Ground-state conditions that use the Hamiltonian: 6 electrons in 6 orbitals of MgN⁻ at 1.71 Å

MgN⁻, with its nuclei 1.71 Å apart along z. We keep 6 electrons in 6 localized RHF/cc-pVTZ orbitals, and freeze the other 14. Filled in the mean field: 1 = σ(Mg–N), 2 = px(N), 3 = py(N). Empty: 4 = py(Mg), 5 = σ*(Mg–N), 6 = σ*′(Mg–N).

H = Σ h_pq E_pq + ½ Σ (pq|rs)(E_pq E_rs − δ_qr E_ps), where E_pq = a_p†a_q + b_p†b_q, and a and b annihilate up and down electrons. Our bounds are for this finite model, defined by these rounded integrals, with h_pq = h_qp, (pq|rs) = (qp|rs) = (rs|pq) and all others zero. All energies are in millihartree.
h11 = −3522, h22 = −2825, h33 = −2825, h44 = −1212, h55 = −1359, h66 = −2865, h15 = 409, h16 = 112, h34 = 516, h56 = −262
(11|11) = 660, (11|22) = 593, (11|33) = 593, (11|44) = 271, (11|55) = 325, (11|66) = 609, (22|22) = 576, (22|33) = 521, (22|44) = 255, (22|55) = 309, (22|66) = 533, (33|33) = 576, (33|44) = 269, (33|55) = 309, (33|66) = 533, (44|44) = 255, (44|55) = 232, (44|66) = 264, (55|55) = 251, (55|66) = 308, (66|66) = 613
(12|12) = 117, (13|13) = 117, (14|14) = 14, (15|15) = 37, (16|16) = 119, (23|23) = 27, (24|24) = 4, (25|25) = 18, (26|26) = 28, (34|34) = 46, (35|35) = 18, (36|36) = 28, (45|45) = 20, (46|46) = 9, (56|56) = 24
(11|15) = −101, (11|16) = −35, (11|34) = −122, (11|56) = 66, (22|15) = −82, (22|16) = −20, (22|34) = −100, (22|56) = 53, (33|15) = −82, (33|16) = −20, (33|34) = −114, (33|56) = 53, (44|15) = −13, (44|16) = −18, (44|34) = −8, (44|56) = 4, (55|15) = −22, (55|16) = −33, (55|34) = −24, (55|56) = 16, (66|15) = −94, (66|16) = −8, (66|34) = −108, (66|56) = 59
(12|25) = −9, (12|26) = −2, (13|14) = −35, (13|35) = −9, (13|36) = −2, (13|45) = 28, (13|46) = −1, (14|35) = 10, (14|36) = −2, (14|45) = −4, (14|46) = 3, (15|16) = 16, (15|34) = 34, (15|56) = −21, (16|34) = −6, (16|56) = −26, (23|24) = −7, (25|26) = 2, (34|56) = −18, (35|36) = 2, (35|45) = 7, (35|46) = 1, (36|45) = −3, (36|46) = −9, (45|46) = 3

We want to raise a lower bound on the energy E of the lowest singlet by using that it is an eigenstate, and not just any state. The variational 2-RDM (two-electron reduced density matrix) lower bound, or bootstrap, is a semidefinite program. Its unknowns are the one- and two-body moments (expectation values), and it minimizes ⟨H⟩ under conditions that the true state meets. The moments that it finds, the minimizer, need not be those of any state. They can be taken real, and averaged over spin rotations and the changes of orbitals' signs that leave H unchanged. They obey the sum rules ⟨N⟩ = 6, ⟨E_pq N⟩ = 6⟨E_pq⟩ and ⟨S²⟩ = 0, with ⟨b_p†a_q S₊⟩ = 0 since S₊ = Σ a_p†b_p annihilates a singlet. The usual conditions are ⟨O†O⟩ ≥ 0 for every O that removes two electrons (the P condition), adds two (Q) or moves one (G), and each splits into a singlet and a triplet block by the spin of O. We first tried the removal, attachment and spin-flip conditions below on top of P, Q and G, with thresholds just under the exact ones, but together they closed under 1% of the gap. So, to give them more to do, we start with P and Q alone. At each step we try further conditions, going on to larger ones, up to a limit, if none gains much. We shortlist them by their results, and from that list keep the cheapest that gains at least half as much as the best.

For orbital 1, say, α1 = a1†a1, β1 = b1†b1, α1′ = 1 − α1, n1 = E11, m1 = 2 − n1, S1 is its spin, and z1, s1 and d1 project on zero, single and double occupation. A configuration lists the number of electrons in each orbital. The upper bound comes from a trial state, here the lowest singlet eigenvector, at −10251.380. Its main configurations, with their weights rounded down, are 222000 91.9%, 202002 4.1%, 220002 2.6%, 022002 0.36%, 220200 0.34%, 121110 0.18%. Numbers are computed in floating point unless they are called proved. Proved bounds are rounded outwards. Unproved energies and gains can be off by 1 in their last digit, as we round them so that they add up. Working uses the printed numbers, an expectation value given without working uses the unrounded moments, and a 0 may be a small number rounded.

If O takes the state into sectors whose energies are all at least E + Δ, then ⟨O†[H, O]⟩ ≥ Δ⟨O†O⟩. With O a combination of single annihilators (removal) or creators (attachment), this is a matrix condition on the two-body moments, as in the extended Koopmans theorem. For spin flips, O is a combination of the a_p†b_q, and we add the same inequality for O†, which cancels the three-body terms.

We need proved thresholds Δ. The trial state proves E ≤ −10251.379, and P, Q and G prove these bounds on the neighbouring sectors, all rounded outwards.
Removing an electron gives a doublet, at least −10120.272. So removal energies are at least −10120.272 − (−10251.379) ≥ 131.
Adding an electron gives a doublet, at least −10073.278. So attachment energies are at least −10073.278 − (−10251.379) ≥ 178.
Flipping a spin gives a triplet, at least −10301.817. So spin-flip energies are at least −10301.817 − (−10251.379) ≥ −51.

Step 1. P and Q give −10271.328, which leaves a gap of 19.948. We show a few of the moments, rounded, in units of 10⁻³. We mostly pick ones that differ a lot from the trial state's, or that a test below depends on.
moment | meaning | trial state | minimizer
m2 | holes in px(N) | 85 | 124
n4 | electrons in py(Mg) | 12 | 40
z2 | px(N) empty | 42 | 59
m1m3 | holes in σ(Mg–N) times holes in py(N) | 3 | 59
n4n5 | electrons in py(Mg) times electrons in σ*(Mg–N) | 2 | 60
E54² | a pair from py(Mg) to σ*(Mg–N) | 2 | 12
E51E43 | electrons from σ(Mg–N) to σ*(Mg–N) and from py(N) to py(Mg) | −82 | −443
Against the trial state, the minimizer changes the terms of H that move no electrons by +36.02. Among the others, it saves most on moving two electrons from σ(Mg–N) and py(N) to py(Mg) and σ*(Mg–N) (−18.79), then a pair from σ(Mg–N) to σ*′(Mg–N) (−14.94), then an electron from py(N) to py(Mg) (−8.29).
With K = n4 + n5 + n6 electrons excited, ⟨K(K − 1)⟩/⟨K⟩ would be 1 for double excitations alone. It is 1.03 in the trial state and 1.83 in the minimizer, whose excitations come in larger bunches.

The largest Δ at which each condition holds in the trial state is 144 for removal, 292 for attachment and −42 for spin flips, and in the minimizer 105, 67 and −42. That leaves out the eigenvectors of the right-hand side's matrix with eigenvalues under 0.0001.

At each step we search separately for broken removal, attachment and spin-flip inequalities, and reserve up to two numbered tests for them in this step, and up to one in each later step, even if other kinds of test promise more. To find the other numbered tests, we scan thousands of simple inequalities at the minimizer, and pick a few that it breaks, favouring short ones with a large estimated gain. For contrast, we sometimes add one that it meets.

(1) This tests the energy of removing an electron from py(N) and py(Mg), with O = b3 + 3 b4. We write out the commutator's largest terms, with the moments as plain numbers, and add the others last.
⟨O†[H, O]⟩ = ⟨165 + 1138.5 m3n4 − 1647 n4 + 993.75 m2n4 − 957.75 n4n5 + 1031.25 m1n4 − 655.5 E43n6 + …⟩ = 165 + 1138.5(0.0589) − 1647(0.04) + 993.75(0.0581) − 957.75(0.0602) + 1031.25(0.0441) − 655.5(0.0657) + 5.66 ≈ 174.33
⟨O†O⟩ = ⟨1 − ½ m3 + (9/2) n4 + 3 E43⟩ = 1.6619
With Δ = 131, ⟨O†[H, O]⟩ − Δ⟨O†O⟩ = 174.33 − 131(1.6619) ≈ −43.38, which is impossible. The trial state gives 15.41. Mixing in 43.38/58.79 ≈ 74% of the trial state would repair it, so alone it can close at most that much of the gap.

(2) This tests the energy of adding an electron to px(N), with O = a2†.
⟨O†[H, O]⟩ = ⟨259.5 m2n6 − 576 z2 − 82.5 m2 + 126.5 m2n4 + 150 m2n5 − 100 E43m2 − 14 E62² + …⟩ = 259.5(0.1716) − 576(0.0592) − 82.5(0.124) + 126.5(0.0581) + 150(0.0426) − 100(0.0597) − 14(−0.383) + (−9.17) ≈ 4.16
⟨O†O⟩ = ⟨½ m2⟩ = 0.062
With Δ = 178, ⟨O†[H, O]⟩ − Δ⟨O†O⟩ = 4.16 − 178(0.062) ≈ −6.88, which is impossible. The trial state gives 6.52. So alone it can close at most 6.88/13.4 ≈ 51% of the gap.

(3) An orbital that is empty or doubly occupied acts as a spin ½ (Anderson's pseudospin), which adding a pair flips. W = ¼[(n4 − 1)(n5 − 1) + (E45² + E54²)] is a product of the pseudospins of py(Mg) and σ*(Mg–N). It is ¼ or −¾ if neither is singly occupied, and otherwise 0. So W ≤ ¼(1 − s4).
⟨¼(1 − s4) − W⟩ = ⟨¼ n5 + ½ d4 − ¼ n4n5 − ½ E54²⟩ = ¼(23) + ½(18) − ¼(60) − ½(12) = −6.25, which is impossible. The trial state gives 1.3.

Erdahl's T1 condition is ⟨O†O + OO†⟩ ≥ 0 for any sum O of products of three annihilators. The three-body terms cancel. T2 is like T1, but for products of a creator followed by two annihilators. Braces limit O to some orbitals. Doublet or quartet limits O to that spin.
A condition's cost is its number of Lagrange multipliers: one for an equation or inequality, and r(r + 1)/2 for each spin block with r rows, which makes 2034 for P, Q and G. Its least eigenvalue is that of its matrix at the current minimizer, in the moments' units, with a row for each distinct product of operators. Its gain is the rise in the bound when we add it and solve again.
To search for good orbitals for a type of condition, we estimate the gains of many choices, solve with up to three of the most promising, and list the best. Other candidates may just take the orbitals of a numbered test. In all we solve with 14 conditions, and list 10.
condition | cost | least eigenvalue | gain
(2) alone | 1 | – | 0.328
(1) alone | 1 | – | 0.925
removal energies ≥ 131 | 21 | – | 1.005
attachment energies ≥ 178 | 21 | – | 0.328
(3) for every choice of orbitals | 30 | – | 0.278
quartet T2 on {1,4,5} | 45 | −15 | 6.624
quartet T1 on {1,3,4,5,6} | 55 | −11 | 2.877
singlet G | 666 | −95 | 14.885
triplet G | 666 | −17 | 7.419
spin-flip energies ≥ −51 | 666 | – | 0.053
We keep singlet G, and the gap falls to 5.063.

Step 2. The unit is now 10⁻⁴.
moment | meaning | trial state | minimizer
z1 | σ(Mg–N) empty | 44 | 139
z2 | px(N) empty | 425 | 477
S1·S5 | spin correlation of σ(Mg–N) and σ*(Mg–N) | −14 | −5
S3·S4 | spin correlation of py(N) and py(Mg) | −29 | −113
E61² | a pair from σ(Mg–N) to σ*′(Mg–N) | −1181 | −1714
⟨K(K − 1)⟩/⟨K⟩ is 1.50, against 1.03 in the trial state.

(4) An odd number of electrons in σ*(Mg–N) leaves a net spin. With Y = n5 − 1 and T = 2 S1 + S5, Y + 2Tz is odd, so its square is at least 1, and averaging over rotations gives 3Y² + 4T² ≥ 3.
⟨Y²⟩ = ⟨1 − n5 + 2 d5⟩ = 10000 − 110 + 2(47) = 9984
⟨T²⟩ = ⟨3 s1 + ¾ s5 + 4 S1·S5⟩ = 3(−102) + ¾(17) + 4(−5) ≈ −313
⟨3Y² + 4T² − 3⟩ = 3(9984) + 4(−313) − 30000 = −1300, which is impossible. The trial state gives 40.

(5) Let T = S1 + S2 + S6, the spin of σ(Mg–N), px(N) and σ*′(Mg–N), and X = s6 − s1 − s2. If just 6 is singly occupied, X = 1 and a spin is left over, so T² ≥ ¾. Otherwise X ≤ 0. So T² ≥ ¾X.
⟨T² − ¾X⟩ = ⟨(3/2) s1 + (3/2) s2 + 2 S1·S2 + 2 S1·S6 + 2 S2·S6⟩ = (3/2)(−102) + (3/2)(−145) + 2(35) + 2(0) + 2(4) = −292.5, which is impossible. The trial state gives 31.

We can ask that a few orbitals have a positive reduced density matrix, with only the electron numbers and spins that the other orbitals can complete. Its higher moments are new unknowns, shared with any other condition on those orbitals. The stability condition is ⟨[O†, [H, O]]⟩ ≥ 0 for every combination O of the E_pq, which keeps N and S and so can't lower the energy. A density matrix has a row for each allowed state. Higher moments are chosen to make the least eigenvalue as large as possible, even where kept conditions share them.
We solve with 14 conditions, and list 10.
condition | cost | least eigenvalue | gain
density matrix of {1,5} | 15 | −14 | 1.837
attachment energies ≥ 178 | 21 | – | 0.000
removal energies ≥ 131 | 21 | – | 0.000
quartet T2 on {1,5,6} | 45 | −83 | 2.661
quartet T1 on {1,3,4,5,6} | 55 | −14 | 0.223
(5) for every choice of orbitals | 60 | – | 1.276
density matrix of {1,2,6} | 105 | −8.9 | 1.719
stability condition | 666 | – | 0.000
triplet G | 666 | −107 | 2.487
spin-flip energies ≥ −51 | 666 | – | 0.000
The last addition has cut the gain of removal energies ≥ 131 from 1.005 to 0.000. We keep the density matrix of {1,5}, and the gap falls to 3.226.

Step 3.
moment | meaning | trial state | minimizer
m2 | holes in px(N) | 850 | 1087
z2 | px(N) empty | 425 | 495
S2·S6 | spin correlation of px(N) and σ*′(Mg–N) | 0 | −143
E43 | an electron from py(N) to py(Mg) | 511 | 668
E51E43 | electrons from σ(Mg–N) to σ*(Mg–N) and from py(N) to py(Mg) | −824 | −1102
⟨K(K − 1)⟩/⟨K⟩ is 1.22, against 1.03 in the trial state.

(6) This tests the energy of flipping a spin in px(N), with O = a2†b2.
⟨[O†, [H, O]]⟩ = ⟨(224/3) S2·S6 + 24 E52E21 + 312 S1·S2 + 72 S2·S3 − (28/3) E43m2 + (56/3) E42E23 + 48 S2·S5 + …⟩ = (224/3)(−0.0143) + 24(−0.009) + 312(0.0006) + 72(0.0021) − (28/3)(0.0119) + (56/3)(0.0044) + 48(0.0015) + 0.05 ≈ −0.85
⟨O†O + OO†⟩ = ⟨m2 − 2 z2⟩ = 0.0096
With Δ = −51, ⟨[O†, [H, O]]⟩ − Δ⟨O†O + OO†⟩ = −0.85 + 51(0.0096) ≈ −0.36, which is impossible. The trial state gives 0.

(7) The spin of σ*′(Mg–N) can couple to px(N) only while that holds one electron, and S2·S6 is −¾ in a singlet and ¼ in a triplet. So S2·S6 ≥ −¾ s2.
⟨¾ s2 + S2·S6⟩ = ¾(96) + (−143) = −71, which is impossible. The trial state gives 0.

We solve with 13 conditions, and list 9.
condition | cost | least eigenvalue | gain
(7) alone | 1 | – | 0.200
(6) alone | 1 | – | 0.068
attachment energies ≥ 178 | 21 | – | 0.000
removal energies ≥ 131 | 21 | – | 0.000
quartet T2 on {1,5,6} | 45 | −49 | 0.824
quartet T2 on {2,5,6} | 45 | −73 | 0.281
quartet T1 on {1,3,4,5,6} | 55 | −4.4 | 0.017
triplet G | 666 | −65 | 0.949
spin-flip energies ≥ −51 | 666 | – | 0.072
The last addition has raised the gain of spin-flip energies ≥ −51 from 0.000 to 0.072. We keep quartet T2 on {1,5,6}, and the gap falls to 2.402.

Step 4.
moment | meaning | trial state | minimizer
m2 | holes in px(N) | 850 | 1015
m2n4 | holes in px(N) times electrons in py(Mg) | 24 | 172
m3n4 | holes in py(N) times electrons in py(Mg) | 193 | 248
S2·S6 | spin correlation of px(N) and σ*′(Mg–N) | 0 | −92
E41E53 | electrons from σ(Mg–N) to py(Mg) and from py(N) to σ*(Mg–N) | 205 | −92
Against the trial state, the minimizer changes the terms of H that move no electrons by +4.76. Among the others, it saves most on moving two electrons from σ(Mg–N) and py(N) to py(Mg) and σ*(Mg–N) (−1.95), then an electron from py(N) to py(Mg) (−1.49), then a pair from py(N) to py(Mg) (−1.07).

(8) An odd number of electrons in px(N), py(N) and py(Mg) leaves a net spin. With Y = m2 + m3 − n4 − 1 and T = S2 − S3 − S4, Y + 2Tz is odd, so 3Y² + 4T² ≥ 3.
⟨Y²⟩ = ⟨1 − m2 − m3 + 3 n4 + 2 z2 + 2 z3 + 2 d4 + 2 m2m3 − 2 m2n4 − 2 m3n4⟩ = 10000 − 1015 − 661 + 3(169) + 2(493) + 2(282) + 2(59) + 2(66) − 2(172) − 2(248) = 9791
⟨T²⟩ = ⟨¾ s2 + ¾ s3 + ¾ s4 − 2 S2·S3 − 2 S2·S4 + 2 S3·S4⟩ = ¾(28) + ¾(97) + ¾(50) − 2(15) − 2(32) + 2(−66) ≈ −95
⟨3Y² + 4T² − 3⟩ = 3(9791) + 4(−95) − 30000 = −1007, which is impossible. The trial state gives 31.

(9) X = m1 − n5, or 2 less the electrons in σ(Mg–N) and σ*(Mg–N), takes integer values, so X² ≥ X.
⟨X⟩ = ⟨m1 − n5⟩ = 121 − 68 = 53
⟨X²⟩ = ⟨m1 + n5 + 2 z1 + 2 d5 − 2 m1n5⟩ = 121 + 68 + 2(52) + 2(14) − 2(105) = 111
⟨½X(X − 1)⟩ = ½(111) − ½(53) = 29, so it holds. The trial state gives 54.

We solve with 13 conditions, and list 9.
condition | cost | least eigenvalue | gain
(9) for every choice of orbitals | 15 | – | 0.000
attachment energies ≥ 178 | 21 | – | 0.000
removal energies ≥ 131 | 21 | – | 0.000
quartet T2 on {2,3,6} | 45 | −48 | 0.406
quartet T1 on {1,2,3,4,5} | 55 | −11 | 0.100
(8) for every choice of orbitals | 60 | – | 0.500
density matrix of {2,3,4} | 105 | −5.4 | 0.580
spin-flip energies ≥ −51 | 666 | – | 0.001
triplet G | 666 | −65 | 0.800
We keep quartet T2 on {2,3,6}, and the gap falls to 1.996.

Step 5.
moment | meaning | trial state | minimizer
m2n4 | holes in px(N) times electrons in py(Mg) | 24 | 191
S3·S4 | spin correlation of py(N) and py(Mg) | −29 | −56
S3·S6 | spin correlation of py(N) and σ*′(Mg–N) | 0 | −51
E43 | an electron from py(N) to py(Mg) | 511 | 591
E41E53 | electrons from σ(Mg–N) to py(Mg) and from py(N) to σ*(Mg–N) | 205 | −42

(10) This tests the spins and occupations of px(N), py(N) and py(Mg) with the T1 operators u = a2a3b4 and v = a2b3a4, writing (u,v) for ⟨u†v + vu†⟩.
(u,u) = ⟨α2α3β4 + α2′α3′β4′⟩ = ⟨½ n4 + ¼ m2m3 − ¼ m2n4 − ¼ m3n4 + ⅓ S2·S3 − ⅓ S2·S4 − ⅓ S3·S4⟩ = ½(150) + ¼(37) − ¼(191) − ¼(215) + ⅓(−1) − ⅓(21) − ⅓(−56) ≈ −5.9, which is already impossible
(v,v) = ⟨α2β3α4 + α2′β3′α4′⟩ = ⟨½ n4 + ¼ m2m3 − ¼ m2n4 − ¼ m3n4 − ⅓ S2·S3 + ⅓ S2·S4 − ⅓ S3·S4⟩ = ½(150) + ¼(37) − ¼(191) − ¼(215) − ⅓(−1) + ⅓(21) − ⅓(−56) = 8.75
(u,v) = ⟨−a3†b4†b3a4⟩ = ⟨⅔ S3·S4⟩ = ⅔(−56) ≈ −37
For O = u + v, (O,O) = −5.9 + 8.75 + 2(−37) ≈ −71, which is impossible. The trial state gives 2.6.

Three sets in braces give the orbitals for each of O's three factors.
We solve with 29 conditions, and list 12. From a long list like this one we also drop some at random, but never the best of all.
condition | cost | least eigenvalue | gain
(10) with any coefficients | 3 | −36 | 0.328
T1 on {2}{3}{4} | 4 | −51 | 0.370
removal energies ≥ 131 | 21 | – | 0.000
attachment energies ≥ 178 | 21 | – | 0.000
T1 on {2,3,4} | 37 | −52 | 0.388
quartet T2 on {1,2,5} | 45 | −43 | 0.217
quartet T1 on {1,3,4,5,6} | 55 | −29 | 0.305
T1 on {2,3,4,6} | 220 | −52 | 0.432
spin-flip energies ≥ −51 | 666 | – | 0.007
triplet G | 666 | −41 | 0.439
T2 on {1,5,6}†{3,4}{1,2,5} | 837 | −34 | 0.706
T1 on {1,3,4,5,6} | 875 | −30 | 0.742
We keep T1 on {2,3,4}, and the gap falls to 1.608.

How much does the threshold matter? The least removal energy, from the sectors' lowest eigenvalues, is 132.3. We impose the removal condition with several thresholds, valid or not.
Δ | bound at the start | with our other additions
81 | −10271.328 | −10252.988
131 | −10270.323 | −10252.988
148 | −10268.433 | −10252.951
163 | −10265.645 | −10252.445
243 | over 100 above the trial state | over 100 above the trial state
From Δ = 243 on, a result lies above the trial state's −10251.380. So a threshold that is only guessed can give a false bound.

T2′ extends T2 by letting each of its two squares add its own single annihilators, on any of the same orbitals, to O.
Our five additions cost 808. Leaving out each addition in turn would lose 11.051, 0.000, 1.220, 0.356 and 0.388. So the density matrix of {1,5} could now be dropped. For comparison, P, Q and G leave 2.576 alone, or 0.063 with all of T2′.

For the conditions that we kept, the Lagrange multipliers write H as a constant plus terms with nonnegative expectation values (a sum-of-squares certificate, too long to print). Rounding them and the trial state, checking in exact arithmetic and rounding the result outwards proves −10252.988 ≤ E ≤ −10251.379.
Evaluating the certificate in the trial state shows where the remaining gap is, rounded so as to add up: 0.416 in P, 0.152 in Q, 0.764 in singlet G, 0.133 in quartet T2 on {1,5,6}, 0.052 in quartet T2 on {2,3,6} and 0.091 in T1 on {2,3,4}. The other condition has under 0.001.